Ground-state bootstrap of an anharmonic well in a magnetic field

A spinless particle of unit mass and charge moves in ℝ², with ħ = 1, in a uniform field B = 2 across the plane. H = ½(p − A)² + V, with A = ½B(−y, x) and
  V = −2x² + 0.25x⁴ + 0.5y² + 0.5y⁴ − 0.1x²y + 0.5y.
Bound the ground energy E₀ on both sides.

Bounds, including those on V and trial energies, are rounded outwards (lower ones down, upper ones up). Widths, growth factors and percentages come from the printed numbers, and keep two significant digits.

Expanded,
  H = 0.5p_x² + 0.5p_y² − xp_y + yp_x + 0.25x⁴ + 0.5y⁴ − 0.1x²y − 1.5x² + y² + 0.5y.
Means are averaged over the symmetry x → −x with complex conjugation. The equations of motion are
  i[H, x] = p_x + y
  i[H, y] = p_y − x
  i[H, p_x] = p_y − x³ + 0.2xy + 3x
  i[H, p_y] = −p_x − 2y³ + 0.1x² − 2y − 0.5
and stationarity gives
  O = x: ⟨p_x⟩ + ⟨y⟩ = 0
  O = p_y: −⟨p_x⟩ − 2⟨y³⟩ + 0.1⟨x²⟩ − 2⟨y⟩ − 0.5 = 0
  O = xy: ⟨xp_y⟩ + ⟨yp_x⟩ − ⟨x²⟩ + ⟨y²⟩ = 0
  O = xp_x: ⟨p_x²⟩ + ⟨xp_y⟩ + ⟨yp_x⟩ − ⟨x⁴⟩ + 0.2⟨x²y⟩ + 3⟨x²⟩ = 0
  O = yp_y: ⟨p_y²⟩ − ⟨xp_y⟩ − ⟨yp_x⟩ − 2⟨y⁴⟩ + 0.1⟨x²y⟩ − 2⟨y²⟩ − 0.5⟨y⟩ = 0
No operator lowers the ground energy, so ⟨O†[H, O]⟩ ≥ 0:
  O = x − iy: −⟨xp_y⟩ + ⟨yp_x⟩ + ⟨x²⟩ + ⟨y²⟩ + 1 ≥ 0
  O = p_x + ip_y: −⟨p_x²⟩ − ⟨p_y²⟩ + ⟨x³p_y⟩ − 2⟨y³p_x⟩ + 0.1⟨x²p_x⟩ − 0.2⟨xyp_y⟩ − 3⟨xp_y⟩ − 2⟨yp_x⟩ − 0.5⟨p_x⟩ + 1.5⟨x²⟩ + 3⟨y²⟩ − 0.1⟨y⟩ − 0.5 ≥ 0
  O = p_x − ip_y: ⟨p_x²⟩ + ⟨p_y²⟩ − ⟨x³p_y⟩ + 2⟨y³p_x⟩ − 0.1⟨x²p_x⟩ + 0.2⟨xyp_y⟩ + 3⟨xp_y⟩ + 2⟨yp_x⟩ + 0.5⟨p_x⟩ + 1.5⟨x²⟩ + 3⟨y²⟩ − 0.1⟨y⟩ − 0.5 ≥ 0
  O = p_x − ix: −⟨p_x²⟩ + ⟨xp_y⟩ − ⟨yp_x⟩ − ⟨x⁴⟩ + 0.2⟨x²y⟩ + 4.5⟨x²⟩ − 0.1⟨y⟩ − 1 ≥ 0
  O = p_y − iy: −⟨p_y²⟩ + ⟨xp_y⟩ − ⟨yp_x⟩ − 2⟨y⁴⟩ + 0.1⟨x²y⟩ + ⟨y²⟩ − 0.5⟨y⟩ + 1.5 ≥ 0
Products of x and p are Weyl-ordered.

The lowest Landau level and V ≥ −4.006, which a sum of squares proves, give E₀ ≥ −3.006. With mixed moments, H equals −2.9 + v†Gv, where the positive pivots of G's Gaussian elimination show that it is a sum of squares:
  v = (ip_y, p_x, y², x², y, ix, 1), G = [0.5, 0.4188, −0.0188, −0.0221, 0.742, −0.5, 0.1065; 0.4188, 0.5, 0, 0, 0.5, −0.4375, 0; −0.0188, 0, 0.5, 0, 0, 0.0169, −0.1157; −0.0221, 0, 0, 0.25, −0.05, 0.0198, −1.002; 0.742, 0.5, 0, −0.05, 1.2314, −0.7268, 0.2312; −0.5, −0.4375, 0.0169, 0.0198, −0.7268, 0.504, −0.0954; 0.1065, 0, −0.1157, −1.002, 0.2312, −0.0954, 4.0795], pivots ≈ 0.50, 0.15, 0.50, 0.25, 0.028, 0.0017, 0.035
So E₀ ≥ −2.9.

By themselves, squares O†O with O above weight 2 add nothing, since their leading terms can't cancel. They count in the rows that impose both ⟨O†O⟩ ≥ 0 and ⟨O†[H, O]⟩ ≥ 0. The weights are 1 for x and y and 2 for each momentum. The table has the least and greatest ⟨H⟩ that the constraints allow, for all O up to a weight, from exactly checked semidefinite duals. The width between them is relative to E₀ − min V ≈ 2.27.

constraints | free moments | lower | upper | width | seconds
squares only | 16 | −2.86 | none | — | 0.01
both, weight 2 | 13 | −2.86 | −0.02 | 1.3 | 0.03
both, weight 3 | 27 | −1.828 | −0.17 | 0.73 | 0.07
both, weight 4 | 43 | −1.7390 | −1.42 | 0.14 | 0.3
both, weight 5 | 70 | −1.73576 | −1.7332 | 0.0011 | 2
both, weight 6 | 99 | −1.735593 | −1.73548 | 5.0×10⁻⁵ | 8
both, weight 7 | 143 | −1.73558256 | −1.73548 | 4.5×10⁻⁵ | 55

A trial state with 46 oscillator states a mode gives E₀ ≤ −1.73558225. With constraints left out at weight 5, each bound's distance from the opposite end of the best interval, [−1.73558256, −1.73558225], grows by the factor in brackets:

restriction | lower | upper
momenta appear in no product | −1.98 (×1400) | −0.11 (×680)
no product of two momenta | −1.7429 (×41) | −1.60 (×57)
no O above weight 2 mixes variables | −1.752 (×92) | −1.35 (×160)
⟨O†[H, O]⟩ ≥ 0 only to weight 4, stationarity kept | −1.7390 (×19) | −1.42 (×130)
⟨O†O⟩ only to weight 4 | −1.73623 (×3.6) | −1.716 (×8.2)

With ⟨H⟩ at most the trial state's energy, the constraints bound other means, beside uncertified values.

mean of | certified at weight 5 | an optimum with squares only
L = xp_y − yp_x | [3.4803, 3.4858] | 3.38
x² + y² | [3.9193, 3.9226] | 4.22
y | [−0.05420, −0.05362] | −0.043
x² − y² | [3.3521, 3.3543] | 3.77
(x² + y²)² | [17.955, 17.974] | 17.81

The trial states (x + iy)ᵐ exp(−(x² + y²)/4v) have energies
  m = 0: 0.25/v − 0.5v + 2.25v² ≤ 0.783 at v = 0.42
  m = 1: 0.5/v − 1 − v + 6.75v² ≤ 0.904 at v = 0.36
At B = 0, weight 5 and a trial state put the ground energy in [−1.9725, −1.9711], so the diamagnetic shift is in [0.23551, 0.23692]. Keeping the zero-field state adds B²⟨x² + y²⟩/8 ≈ 1.94, which is 720% above the shift's upper bound. In other fields, at weight 5:

B | E₀ | ⟨xp_y − yp_x⟩
1 | [−1.9089, −1.9024] | [1.693, 1.717]
3 | [−1.4779, −1.4765] | [5.3200, 5.3245]
4 | [−1.15617, −1.15540] | [7.2145, 7.2170]